A four-state model of the valence population of Al in AlH₃⁻, bounded by hand

AlH₃⁻ has three equal bonds from Al, spaced evenly about the z axis at the polar angle ∠HAlz, one of them in the yz plane. It has Al–H = 1.64 Å and ∠HAlz = 72°. Take the Coulomb Hamiltonian Ĥ of 7 electrons (10 more are frozen) in 7 orbitals: 4a₁² 2e⁴ 5a₁¹ of Hartree–Fock (ROHF) in aug-cc-pVDZ, and the 3 virtual combinations closest to the STO-3G space. A is the valence population of Al, the number of electrons in its atomic orbitals. Atomic orbitals are the valence STO-3G functions, projected on the active orbitals and Löwdin-orthogonalized.

Keep only the ROHF determinant Φ and the normalized parts 2e² → 3e² of ĤΦ, 2e → 3e of AΦ and 4a₁ 2e → 6a₁ 3e of ĤΦ. In that order, rounding defines a finite model. With rows separated by semicolons, the energy above Φ's, in 0.01 Eh, is
H = [0, 9, 0, 9; 9, 137, 9, −11; 0, 9, 70, 5; 9, −11, 5, 148],
and A = 2.8586 + 0.01B, with
B = [0, 0, 88, 0; 0, 96, 75, 0; 88, 75, 48, 45; 0, 0, 45, 66].
Enclose ⟨B⟩ in the lowest eigenvector ψ of H, whose eigenvalue is E₀. Bounds are rounded outwards.

The bounds on s² and 2sΔ, and the second proof's energy U, are rounded up before they are used. Widths and the percentage come from the printed numbers.

Without its first row and column, H has Gershgorin discs that start at 137 − 9 − 11 = 117, 70 − 9 − 5 = 56 and 148 − 11 − 5 = 132. By interlacing, its second eigenvalue is at least β = 56. The discs of B give −160 ≤ B ≤ 256. A trial vector with mean energy U and variance σ² is within an angle of ψ whose sine s obeys s² ≤ σ²/(σ² + (β − U)²). If B has mean b and variance Δ² in it, splitting ψ along and across it gives b − 2sΔ − s²(b + 160) ≤ ⟨B⟩ ≤ b + 2sΔ + s²(256 − b).

Φ itself has U = b = 0, σ² = 9² + 9² = 162 and Δ² = 88² = 7744. So s² ≤ 162/(162 + 56²) ≈ 0.0492, 2sΔ ≤ 39.1, and ⟨B⟩ lies in [−47, 52].

First-order perturbation theory gives (1, −9/137, 0/70, −9/148), and 20 times that rounds to v = (20, −1, 0, −1). Then v·v = 402, Hv = (−18, 54, −14, 43) and Bv = (0, −96, 1640, −66), so U = −457/402 ≈ −1.1368, σ² = 5285/402 − U² ≈ 11.854, b = 162/402 ≈ 0.403 and Δ² = 2703172/402 − b² ≈ 6724. So s² ≤ 11.854/(11.854 + 57.137²) ≈ 0.00362, 2sΔ ≤ 9.87, and ⟨B⟩ lies in [−11, 12].

Correcting each entry but the first by its residual over H_ii − U gives (20, −1 − 52.9/138.1, 14/71.1, −1 − 41.9/149.1), and 5 times that rounds to v = (100, −7, 1, −6). Then v·v = 10086, Hv = (−117, 16, −23, 94) and Bv = (88, −597, 8053, −351), so U = −12399/10086 ≈ −1.229328, σ² = 23310/10086 − U² ≈ 0.79988, b = 23138/10086 ≈ 2.294 and Δ² = 65338163/10086 − b² ≈ 6473. So s² ≤ 0.79988/(0.79988 + 57.229²) ≈ 0.000245, 2sΔ ≤ 2.52, and ⟨B⟩ lies in [−0.3, 4.9].

A second proof needs no gap. If H + λB − L is positive, its mean in ψ gives λ⟨B⟩ ≥ L − E₀ ≥ L − U, with U = −1.2293 from the last v. Each L is just under the lowest eigenvalue of H + λB, found numerically, at the best of 12 round λ of each sign. For λ = 0.01 and L = −1.2154 that matrix is [1.2154, 9, 0.88, 9; 9, 139.1754, 9.75, −11; 0.88, 9.75, 71.6954, 5.45; 9, −11, 5.45, 149.8754]. Eliminating from the last row up, exactly but shown rounded, leaves [0.67495, 9.66055, 0.55273; 9.66055, 138.36806, 10.15; 0.55273, 10.15, 71.49722], then [0.67068, 9.58208; 9.58208, 136.92713], and finally 0.67068 − 9.58208²/136.92713 ≈ 0.0001. All pivots are positive, so ⟨B⟩ ≥ (−1.2154 + 1.2293)/0.01 = 1.39.

For λ = −0.01 and L = −1.274 that matrix is [1.274, 9, −0.88, 9; 9, 137.314, 8.25, −11; −0.88, 8.25, 70.794, 4.55; 9, −11, 4.55, 148.614]. Eliminating from the last row up, exactly but shown rounded, leaves [0.72896, 9.66616, −1.15555; 9.66616, 136.49981, 8.58678; −1.15555, 8.58678, 70.6547], then [0.71007, 9.80659; 9.80659, 135.45625], and finally 0.71007 − 9.80659²/135.45625 ≈ 0.0001. All pivots are positive, so ⟨B⟩ ≤ (−1.274 + 1.2293)/(−0.01) = 4.47.

The second proof's interval is 1.7 times narrower than the first proof's best. Together they put ⟨B⟩ in [1.39, 4.47], and this model's ⟨A⟩ in [2.8725, 2.9033]. Diagonalization (uncertified) gives E₀ = −1.2354, a second eigenvalue of 68.3 against β = 56, and ⟨B⟩ = 2.929, of whose size the width is 105%. With all ²A′ states of these orbitals, ⟨A⟩ would be 2.908; the bounds cover neither the truncation nor the rounding.